21 + 2 unequal charges on the sphere S² with the logarithmic repulsion −ln r

23 classical particles lie on the unit sphere in ℝ³: 21 of kind A with charge q = 1 and 2 of kind B with charge q = 3. A pair at chord distance r has the energy qq′ times −ln r. Enclose the lowest total energy E₀.

Bounds are rounded outwards (lower ones down, upper ones up). Unless stated otherwise, gaps come from the printed bounds.

With t = x·y = 1 − r²/2, two unit charges have f(t) = −½ ln(2 − 2t). The zonal polynomials of S² are P₁ = t, P₂ = (3t² − 1)/2, P₃ = (5t³ − 3t)/2, P₄ = (35t⁴ − 30t² + 3)/8, … By the addition theorem, Σ_ij z_i z_j P_k(t_ij) ≥ 0 for any weights z.

First take z = q. Then any h = Σ c_k P_k ≤ f with c₁, c₂, … ≥ 0 gives E₀ ≥ [729c₀ − 39h(1)]/2, as Σq = 27 and Σq² = 39. That is the Delsarte–Yudin problem for M = 243/13 ≈ 18.692 equal particles. If their low multipoles vanished, a particle's partners would have Σ t^j = M⟨t^j⟩ − 1, with the uniform average ⟨t^j⟩, that is −1, 5.2308, −1, 2.7385, −1, 1.6703, … The best h of degree m touches f at the nodes t of their Gauss or Radau rule, with weights w, and proves 19.5 Σ w f. The table uses the unrounded t and w.
m | t (w) | f(t) | lower bound
1 | −0.057 (17.69) | −0.3741 | −129.1
2 | −1 (4.38), 0.253 (13.32) | −0.6931, −0.2004 | −111.2
3 | −0.609 (8.66), 0.473 (9.03) | −0.5844, −0.02644 | −103.32
4 | −1 (1.88), −0.354 (8.76), 0.565 (7.05) | −0.6931, −0.4981, 0.06955 | −100.96
5 | −0.805 (4.5), −0.124 (7.47), 0.620 (5.72) | −0.6420, −0.4050, 0.1370 | −100.01
6 | −1 (0.85), −0.679 (4.82), −0.039 (6.68), 0.634 (5.34) | −0.6931, −0.6056, −0.3657, 0.1559 | −99.85

A single h touches f at the same t for all pairs, whatever their charges. Instead give pairs of the kinds a and b their own h_ab = c_ab + Σ G_k[a, b] P_k ≤ f. If the matrices G_k are positive semidefinite, each multipole term T_k = ½ Σ_ij q_i q_j G_k[a_i, a_j] P_k(t_ij) is nonnegative, and E is a constant plus Σ_pairs qq′(f − h_ab) + Σ T_k. A certificate of degree 4, checked in interval arithmetic, is
h_AA = −0.23089 + 0.6577 P₁ + 0.2782 P₂ + 0.1271 P₃ + 0.0443 P₄
h_AB = −0.24018 + 0.6221 P₁ + 0.233 P₂ + 0.0842 P₃ + 0.0203 P₄
h_BB = −0.25345 + 0.5885 P₁ + 0.1952 P₂ + 0.0558 P₃ + 0.0094 P₄
The G_k pass an exact positivity test, with determinants 4.8×10⁻⁵, 1.6×10⁻⁵, 2.5×10⁻⁶, 4.3×10⁻⁶. The constant is qq′c_ab for each pair, less ½q² Σ_k G_k[a, a] for each particle:
E₀ ≥ 210 × (−0.23089) + 126 × (−0.24018) + 9 × (−0.25345) − 10.5 × 1.1073 − 9 × 0.8489 = −100.29738.

Semidefinite programs give the best certificates. The middle columns are the dual optimum's nearest shell with at least 0.05 partners, as t (partners), and are uncertified.
degree | A around A | A around B | B around B | lower bound | seconds
1 | −0.021 (20) | −0.106 (21) | −0.198 (1) | −128.9 | 0.07
2 | 0.302 (15.2) | 0.179 (15.31) | 0.039 (1) | −110.9 | 0.1
4 | 0.634 (7.87) | 0.425 (9.32) | 0.213 (0.55) | −100.29 | 0.2
6 | 0.726 (5.28) | 0.486 (7.95) | 0.207 (0.4) | −98.664 | 0.3
8 | 0.741 (4.72) | 0.527 (6.58) | 0.271 (0.4) | −98.4393 | 0.4
13 | 0.743 (4.59) | 0.529 (7.09) | −0.324 (0.38) | −98.4307 | 0.7
22 | 0.743 (4.57) | 0.53 (7.04) | −0.316 (0.52) | −98.4288 | 1.2

The best of 800 numerical descents (point group D7h) has its nearest pairs in these ranges (up to four in a row).
pairs | t (partners) | energy of all such pairs
A around A | 0.76 to 0.73 (4), 0.62 (0.67), 0.44 (0.67), 0.19 to 0.12 (5.33) | −55.4077
A around B | 0.53 (7), 0 (7), −0.53 (7) | −36.7405
B around B | −1 (1) | −6.2383
So −98.4288 ≤ E₀ ≤ −98.3865. Relative to the correlation energy (the 31.75 saved over random positions), the gap is 4.6% with a single h of degree 6, and with matrices 96% at degree 1, 39% at 2, 6.0% at 4, 0.87% at 6, 0.17% at 8, 0.14% at 13 and 0.13% at 22.

From unrounded values, the last gap comes from f − h on AA pairs (33%), T₇ (31%), T₈ (11%), T₆ (8%) and other terms, each no larger (17% in all). In the degree-22 certificate, the top eigenvectors of G₁, G₂, …, times the charges, weight a B 2.77, 2.32, 1.69, 0.94, 0.1, −0.73 times as much as an A, against the charge ratio 3.